A sum of squares for a compass model in a field on an open chain of three sites

Each site has a spin ½ with Pauli matrices X, Y, Z, and a string is a product of these. Enclose the lowest eigenvalue E₀ of
  (a) H = −X₁X₂ − Z₂Z₃ − 2X₁ − X₂ − 2X₃
  (b) H = −3Z₁Z₂ − 3X₂X₃ − X₁ − X₂ − X₃
  (c) H = −X₁X₂ − Z₂Z₃ − X₁ − X₂ − X₃
  (d) H = −2Z₁Z₂ − 2X₂X₃ − X₁ − X₂ − X₃ − 2Z₁ − Z₂ − 2Z₃

Bounds are rounded outwards (lower ones down, upper ones up). Unless stated otherwise, percentages come from the rounded numbers as printed.

(a) Giving each term its own lowest eigenvalue, E₀ ≥ −7. The aim is to write the energy as a constant plus squares A†A, whose means cannot be negative. In A†A, two strings with real coefficients leave a cross term only if they commute, and a relative factor i reverses that. Take
  A₁ = 1 − 4Z₂Z₃ + iY₂Z₃ + 2iZ₂Y₃ + iX₁Y₂Z₃
    A₁†A₁ = 23 − 8Z₂Z₃ − 8X₂ − 16X₃ − 8X₁X₂ + 4X₂X₃ + 2X₁ + 4X₁X₂X₃
Let W = A₁†A₁, and compare it with the energy term by term:
operator | coefficient in W | in 8H
X₁X₂ | −8 | −8
Z₂Z₃ | −8 | −8
X₁ | 2 | −16
X₂ | −8 | −8
X₃ | −16 | −16
X₂X₃ | 4 | 0
X₁X₂X₃ | 4 | 0
1 | 23 | 0
So 8H = W − 23 − 18X₁ − 4X₂X₃ − 4X₁X₂X₃. As ⟨W⟩ ≥ 0 and no string's mean exceeds 1 in size, E₀ ≥ (−23 − 18 − 4 − 4)/8 = −49/8 = −6.125.

For an upper bound, take these blocks side by side (unnormalized, with Z = 1 on ↑):
  |↑⟩ + |↓⟩ on site 1, with ⟨X₁⟩ = 1
  4|↑↑⟩ + 3|↑↓⟩ + 3|↓↑⟩ + 4|↓↓⟩ on sites 2 and 3, with ⟨X₂⟩ = ⟨X₃⟩ = 24/25, ⟨Z₂Z₃⟩ = 7/25
A term's mean is the product of its parts' means in the blocks. This gives ⟨H⟩ = −24/25 − 7/25 − 2 − 24/25 − 2·(24/25) = −6.12.

Hence −6.125 ≤ E₀ ≤ −6.12, a gap of 0.082% of the trial energy's depth below the spectrum's mean (at 0). Numerically (uncertified) E₀ ≈ −6.12311, so the upper bound has 62% of the slack.

(b) Term by term, E₀ ≥ −9. Take
  A₁ = 3 − 6Z₁Z₂ + iY₁Z₂ + iZ₁Y₂ + 3iZ₁Y₂X₃
    A₁†A₁ = 56 − 36Z₁Z₂ − 12X₁ − 12X₂ − 36X₂X₃ + 2X₁X₂ + 6X₁X₂X₃ + 6X₃
Let W = A₁†A₁:
operator | in W | in 12H
Z₁Z₂ | −36 | −36
X₂X₃ | −36 | −36
X₁ | −12 | −12
X₂ | −12 | −12
X₃ | 6 | −12
X₁X₂ | 2 | 0
X₁X₂X₃ | 6 | 0
1 | 56 | 0
So 12H = W − 56 − 18X₃ − 2X₁X₂ − 6X₁X₂X₃. Thus E₀ ≥ (−56 − 18 − 2 − 6)/12 = −41/6 ≥ −6.8334.

For an upper bound, take these blocks side by side:
  7|↑↑⟩ + 4|↑↓⟩ + 4|↓↑⟩ + 7|↓↓⟩ on sites 1 and 2, with ⟨X₁⟩ = ⟨X₂⟩ = 56/65, ⟨Z₁Z₂⟩ = 33/65
  |↑⟩ + |↓⟩ on site 3, with ⟨X₃⟩ = 1
This gives ⟨H⟩ = −3·(33/65) − 3·(56/65) − 56/65 − 56/65 − 1 = −444/65 ≤ −6.8307.

Hence −6.8334 ≤ E₀ ≤ −6.8307, a gap of 0.040% of the trial energy's depth below the spectrum's mean (at 0). Numerically E₀ ≈ −6.83095, so the lower bound has 91% of the slack.

(c) Term by term, E₀ ≥ −5. Take
  A₁ = 1 − 3Z₂Z₃ + iY₂Z₃ + iZ₂Y₃ + iX₁Y₂Z₃
    A₁†A₁ = 13 − 6Z₂Z₃ − 6X₂ − 6X₃ − 6X₁X₂ + 2X₂X₃ + 2X₁ + 2X₁X₂X₃
Let W = A₁†A₁:
operator | in W | in 6H
X₁X₂ | −6 | −6
Z₂Z₃ | −6 | −6
X₁ | 2 | −6
X₂ | −6 | −6
X₃ | −6 | −6
X₂X₃ | 2 | 0
X₁X₂X₃ | 2 | 0
1 | 13 | 0
So 6H = W − 13 − 8X₁ − 2X₂X₃ − 2X₁X₂X₃. Thus E₀ ≥ (−13 − 8 − 2 − 2)/6 = −25/6 ≥ −4.1667.

For an upper bound, take these blocks side by side:
  |↑⟩ + |↓⟩ on site 1, with ⟨X₁⟩ = 1
  4|↑↑⟩ + 3|↑↓⟩ + 3|↓↑⟩ + 4|↓↓⟩ on sites 2 and 3, with ⟨X₂⟩ = ⟨X₃⟩ = 24/25, ⟨Z₂Z₃⟩ = 7/25
This gives ⟨H⟩ = −24/25 − 7/25 − 1 − 24/25 − 24/25 = −4.16.

Hence −4.1667 ≤ E₀ ≤ −4.16, a gap of 0.16% of the trial energy's depth below the spectrum's mean (at 0). Numerically E₀ ≈ −4.16228, so the lower bound has 66% of the slack.

(d) Term by term, E₀ ≥ −12. Take
  A₁ = 4X₂X₃ − 2X₂ − Z₃ + 3iX₂Y₃
    A₁†A₁ = 30 − 16X₃ − 24Z₃ + 4X₂Z₃ − 6X₂X₃
  A₂ = 4 + 3X₁ − 6Z₁ + 5iY₁
    A₂†A₂ = 86 − 36X₁ − 78Z₁
  A₃ = 9 − 4Z₁Z₂ − 3X₂X₃ − 2X₂ − 2Z₂ − 2iY₃
    A₃†A₃ = 118 − 72Z₁Z₂ − 54X₂X₃ − 36X₂ − 36Z₂ + 16Z₁ + 12X₃ − 12X₂Z₃
Let W = 3A₁†A₁ + A₂†A₂ + A₃†A₃:
operator | in W | in 36H
Z₁Z₂ | −72 | −72
X₂X₃ | 3·(−6) − 54 = −72 | −72
X₁ | −36 | −36
X₂ | −36 | −36
X₃ | 3·(−16) + 12 = −36 | −36
Z₁ | −78 + 16 = −62 | −72
Z₂ | −36 | −36
Z₃ | 3·(−24) = −72 | −72
X₂Z₃ | 3·4 − 12 = 0 | 0
1 | 3·30 + 86 + 118 = 294 | 0
So 36H = W − 294 − 10Z₁. Thus E₀ ≥ (−294 − 10)/36 = −76/9 ≥ −8.4445.

For an upper bound, take these blocks side by side:
  7|↑⟩ + |↓⟩ on site 1, with ⟨X₁⟩ = 7/25, ⟨Z₁⟩ = 24/25
  4|↑↑⟩ + |↑↓⟩ + |↓↑⟩ + |↓↓⟩ on sites 2 and 3, with ⟨X₂⟩ = ⟨X₃⟩ = ⟨X₂X₃⟩ = 10/19, ⟨Z₂⟩ = ⟨Z₃⟩ = 15/19
This gives ⟨H⟩ = −2·(24/25)·(15/19) − 2·(10/19) − 7/25 − 10/19 − 10/19 − 2·(24/25) − 15/19 − 2·(15/19) = −778/95 ≤ −8.1894.

Hence −8.4445 ≤ E₀ ≤ −8.1894, a gap of 3.1% of the trial energy's depth below the spectrum's mean (at 0). Numerically E₀ ≈ −8.2455, so the lower bound has 78% of the slack. Of the unrounded lower bound's slack in the ground state, in shares rounded to add up, the squares in turn hold 12%, 16%, 65%, and the leftover terms 7%.